Do 5pσ and 5fσ cross in CB¹⁰⁺?

An electron in ℝ³ has H = −½Δ − 6/r_A − 5/r_B in atomic units, with A and B fixed R apart. In ξ = (r_A+r_B)/R and η = (r_B−r_A)/R, the level 5pσ has axial angular momentum m = 0, 3 nodes in ξ and one node in η, and 5fσ has m = 0, one node in ξ and 3 nodes in η (the names are those of the united atom). Are their energies E(R) ever equal?

Bounds are rounded outwards (lower ones down, upper ones up). The column "apart by at least" and the percentage come from the printed bounds.

5pσ starts from charge 11's 5p as −121/50 − (484/125)R². 4sσ and 5pσ never cross, so at large R they end at −9/8 (n = 4 on A) and −25/32 (n = 4 on B), 5pσ with parabolic numbers n₁ = 3, n₂ = 0. There it is about −25/32 − 6/R + 108/(5R²).
5fσ starts from charge 11's 5f as −121/50 − 0.1844R². 2sσ, 3pσ, 4dσ and 5fσ never cross, so at large R they end at −9/2 (n = 2 on A), −25/8 (n = 2 on B), −2 (n = 3 on A) and −25/18 (n = 3 on B), 5fσ with parabolic numbers n₁ = 1, n₂ = 1. There it is about −25/18 − 6/R.
These series put 5pσ lower at small R and 5fσ lower at large R.

With E = −2p²/R², 2r_Ar_B(H−E) is the sum of X = −∂(ξ²−1)∂ + p²(ξ²−1) − 11Rξ on ξ > 1 and Y = −∂(1−η²)∂ + p²(1−η²) − Rη on |η| < 1. 5pσ pairs X's fourth eigenvalue α with Y's second β, and 5fσ the second with the fourth. As α + β grows with p and vanishes at the level, a level is above a trial energy exactly when its α + β > 0 there. On Laguerre and Legendre series, X and Y are diagonal plus a sum of squares. Dropping the squares beyond a cut gives exact floors under α and β, and zeroing the coefficients beyond it gives ceilings.
At R = 0.5 and p = 0.56, 5pσ has α ≤ −2.4 and β ≤ 2.2, so α + β ≤ −0.2; 5fσ has α ≥ −11.91 and β ≥ 12.15, so α + β ≥ 0.24. So 5pσ < −2(0.56/0.5)² < 5fσ.
At R = 0.8 and p = 0.9, 5pσ has α ≥ −2.0 and β ≥ 2.4, so α + β ≥ 0.4; 5fσ has α ≤ −12.61 and β ≤ 12.41, so α + β ≤ −0.2. So 5fσ < −2(0.9/0.8)² < 5pσ.
Hence they cross between 0.5 and 0.8. At 0.8, cuts at N Laguerre and L Legendre terms give:
N | L | 5fσ | 5pσ | apart by at least | time
5 | 5 | [−2.62, −2.56] | [−3.05, −2.45] | overlap | 5 ms
6 | 5 | [−2.62, −2.56] | [−2.70, −2.45] | overlap | 5 ms
7 | 5 | [−2.615, −2.566] | [−2.456, −2.455] | 0.11 | 5 ms

Bisecting [0.5, 0.8], with cuts that enclose each level to 1/30 of their difference before rounding:
R | 5pσ | 5fσ | lower | N, L (each the larger of the two levels')
0.6 | [−2.537, −2.536] | [−2.495, −2.494] | 5pσ | 9, 6
0.7 | [−2.498, −2.496] | [−2.527, −2.526] | 5fσ | 8, 6
0.65 | [−2.5176, −2.5172] | [−2.5095, −2.5093] | 5pσ | 8, 6
0.68 | [−2.506, −2.505] | [−2.520, −2.519] | 5fσ | 8, 6
0.66 | [−2.51329, −2.51327] | [−2.51261, −2.51258] | 5pσ | 8, 7
0.67 | [−2.5093, −2.5092] | [−2.5160, −2.5158] | 5fσ | 8, 6
0.665 | [−2.5113, −2.5112] | [−2.5143, −2.5142] | 5fσ | 8, 6
0.662 | [−2.51248, −2.51246] | [−2.51326, −2.51323] | 5fσ | 8, 7
A crossing lies in [0.66, 0.662], a range of 0.30%. The product RE falls as R grows, by the virial theorem, so the energy there is between 0.662×(−2.5125)/0.66 ≥ −2.521 and 0.66×(−2.5132)/0.662 ≤ −2.505, using long cuts for 5pσ's floor at 0.662 and its ceiling at 0.66.

There, uncertified, 5pσ has kinetic energy 2.25, ⟨ξ⟩ = 3.67 and ⟨η⟩ = −0.15 in its eigenfunctions of X and Y, and 5fσ has 2.73, 4.48 and −0.01, so the slopes differ by 0.48/0.660 ≈ 0.73. Both have m = 0, yet the non-crossing rule fails, because α is a further conserved quantity: about −2.27 for 5pσ and −12.3 for 5fσ.

Since RE falls, on a stretch [x, y] the difference 5pσ − 5fσ is at least (y × 5pσ's floor at y − x × 5fσ's ceiling at x)/y:
on [1.24, 1.5], (1.24×2.86 − 1.5×2.19)/1.5 ≥ 0.174;
on [1.09, 1.24], (1.09×2.74 − 1.24×2.28)/1.24 ≥ 0.128;
on [0.99, 1.09], (0.99×2.67 − 1.09×2.34)/1.09 ≥ 0.0850;
on [0.92, 0.99], (0.92×2.62 − 0.99×2.38)/0.99 ≥ 0.0547;
on [0.868, 0.92], (0.868×2.6 − 0.92×2.41)/0.92 ≥ 0.0430;
on [0.829, 0.868], (0.829×2.58 − 0.868×2.43)/0.868 ≥ 0.0340;
on [0.8, 0.829], (0.8×2.56 − 0.829×2.45)/0.829 ≥ 0.0204.
That excludes a crossing from 0.8 to 1.5.